Cluster expansion of a lattice gas on the stuffed kagome lattice: how to share the energy among clusters

The infinite stuffed kagome lattice consists of the integer points (x, y), of type A where x and y are both even and B elsewhere, with metric R² = x² + xy + y². Each site has an occupation n = 0 or 1, and H = Σ V nᵢnⱼ + Σ W nᵢnⱼnₖ − Σ μ nᵢ, counting each pair once, with couplings labelled by symmetry class. W acts on every image of the equilateral triangle (0,0), (1,0), (0,1) (3/2 per site).

class | R² | example | pairs per site
1 | 1 | (0,0) to (1,0), A–B | 3/2
1′ | 1 | (1,0) to (0,1), B–B | 3/2
2 | 3 | (0,0) to (1,1), A–B | 3/2

Bound the ground-state energy per site, E₀, for (V₁, V₁′, V₂, W, μ) = (3, 1, 1, −1, 1), (4, 3, −1, 1, 7) and (3, 3, −3, 1, 16).

With spatial averages θ = ⟨n⟩, P = ⟨nᵢnⱼ⟩ and T = ⟨nᵢnⱼnₖ⟩, the energy per site is E = (3/2)V₁P₁ + (3/2)V₁′P₁′ + (3/2)V₂P₂ + (3/2)WT − (1/4)μθ_A − (3/4)μθ_B. If a cluster's energy ε averages to E over its symmetry images, then E₀ ≥ min ε. Equal shares divide each coefficient by the number of such terms in the cluster. Optimized shares, from a linear program, move weight between terms that are congruent under the lattice's symmetries. Consistent marginals also allow differences of congruent products that are not in H, which average to zero too. Every bound is checked exactly on all states. The clusters need not be nested, and a site's letter also stands for its value.

sites | cluster | terms in θ_A, θ_B, P₁, P₁′, P₂, T | states up to symmetry
6 | a (0,0), b (1,0), c (2,0), d (0,1), e (1,1), f (0,2) | 3, 3, 6, 3, 3, 3 | 20
7 | a (1,0), b (2,0), c (0,1), d (1,1), e (2,1), f (0,2), g (1,2) | 2, 5, 6, 6, 4, 4 | 48
9 | a (0,0), b (1,0), c (2,0), d (0,1), e (1,1), f (2,1), g (0,2), k (1,2), l (2,2) | 4, 5, 10, 6, 6, 6 | 168
12 | a (1,−1), b (2,−1), c (0,0), d (1,0), e (2,0), f (−1,1), g (0,1), k (1,1), l (2,1), m (−1,2), o (0,2), p (1,2) | 3, 9, 12, 12, 9, 9 | 752

The 6-site cluster can be checked by hand. The table below lists its states up to symmetry, with their sums of the terms in θ_A, θ_B, P₁, P₁′, P₂, T, and their energies.
For (3, 1, 1, −1, 1), equal shares for (θ_A, θ_B, P₁, P₁′, P₂, T) are (−1/12, −1/4, 3/4, 1/2, 1/2, −1/2), which gives ε₁ ≥ −1/4.
For (4, 3, −1, 1, 7), equal shares are (−7/12, −7/4, 1, 3/2, −1/2, 1/2), which gives ε₂ ≥ −17/6.
For (3, 3, −3, 1, 16), equal shares are (−4/3, −4, 3/4, 3/2, −3/2, 1/2), which gives ε₃ ≥ −32/3.

abcdef | sums of its terms | 12ε₁ | 12ε₂ | 12ε₃
000000 | 0, 0, 0, 0, 0, 0 | 0 | 0 | 0
000001 | 1, 0, 0, 0, 0, 0 | −1 | −7 | −16
000010 | 0, 1, 0, 0, 0, 0 | −3 | −21 | −48
000011 | 1, 1, 1, 0, 0, 0 | 5 | −16 | −55
000110 | 0, 2, 0, 1, 0, 0 | 0 | −24 | −78
000111 | 1, 2, 2, 1, 0, 1 | 11 | −1 | −70
001001 | 2, 0, 0, 0, 0, 0 | −2 | −14 | −32
001011 | 2, 1, 2, 0, 0, 0 | 13 | −11 | −62
001100 | 1, 1, 0, 0, 1, 0 | 2 | −34 | −82
001101 | 2, 1, 1, 0, 1, 0 | 10 | −29 | −89
001110 | 1, 2, 1, 1, 1, 0 | 14 | −25 | −103
001111 | 2, 2, 3, 1, 1, 1 | 25 | −2 | −95
010110 | 0, 3, 0, 3, 0, 0 | 9 | −9 | −90
010111 | 1, 3, 2, 3, 1, 1 | 26 | 8 | −100
011101 | 2, 2, 2, 1, 2, 0 | 28 | −26 | −128
011111 | 2, 3, 4, 3, 2, 2 | 43 | 25 | −110
101001 | 3, 0, 0, 0, 0, 0 | −3 | −21 | −48
101011 | 3, 1, 2, 0, 1, 0 | 18 | −24 | −96
101111 | 3, 2, 4, 1, 2, 1 | 39 | −3 | −120
111111 | 3, 3, 6, 3, 3, 3 | 60 | 42 | −120

For (3, 1, 1, −1, 1), take particles only at (1,0), with periods (2,0), (0,2) (4-site cell). Its moments (θ_A, θ_B, P₁, P₁′, P₂, T) are (0, 1/3, 0, 0, 0, 0), so E₀ ≤ −1/4. The table gives a lowest state of each cluster under equal shares, and its lower bounds. Gaps, in brackets, are relative to the ordering energy (a uniformly random configuration’s energy minus this one’s), 19/16 + 1/4 = 23/16. Consistent marginals gain nothing over optimized shares on these clusters. An entry “same” repeats the bound to its left.

sites | lowest state | equal | optimized
6 | 000010 | −1/4 | same
7 | 0010001 | −3/10 (3.5%) | −1/4
9 | 000100010 | −3/10 (3.5%) | −1/4
12 | 000100000101 | −1/4 | same

So E₀ = −1/4. On 7 sites equal shares pick 0010001, which, averaged over the cluster's symmetries, gives ⟨d⟩ = 0 but ⟨a⟩ = 1/2, although these are congruent.

For (4, 3, −1, 1, 7), take particles only where x − y ≡ 0 mod 3 (12-site √3×√3 cell). Its moments are (1/3, 1/3, 0, 0, 1/3, 0), so E₀ ≤ −17/6. Gaps, in brackets, are relative to the ordering energy, −17/16 + 17/6 = 85/48. Consistent marginals gain nothing over optimized shares on these clusters.

sites | lowest state | equal | optimized
6 | 001100 | −17/6 | same
7 | 0110001 | −149/40 (50%) | −17/6
9 | 001100010 | −243/80 (12%) | −17/6
12 | 010101001010 | −73/24 (12%) | −17/6

So E₀ = −17/6.

For (3, 3, −3, 1, 16), take vacancies only where x − y ≡ 0 mod 3 (12-site √3×√3 cell). Its moments are (2/3, 2/3, 1/3, 1/3, 2/3, 0), so E₀ ≤ −32/3. Gaps, in brackets, are relative to the ordering energy, −107/16 + 32/3 = 191/48. Consistent marginals gain nothing over optimized shares on these clusters.

sites | lowest state | equal | optimized
6 | 011101 | −32/3 | same
7 | 1110111 | −68/5 (74%) | −32/3
9 | 011101110 | −113/10 (16%) | −32/3
12 | 111011001111 | −93/8 (24%) | −32/3

So E₀ = −32/3. On 7 sites equal shares pick 1110111, which gives ⟨ad⟩ = 0 but ⟨ac⟩ = 1.

The linear programs for the two largest clusters took 0.07 s on 9 sites and 0.3 s on 12 sites.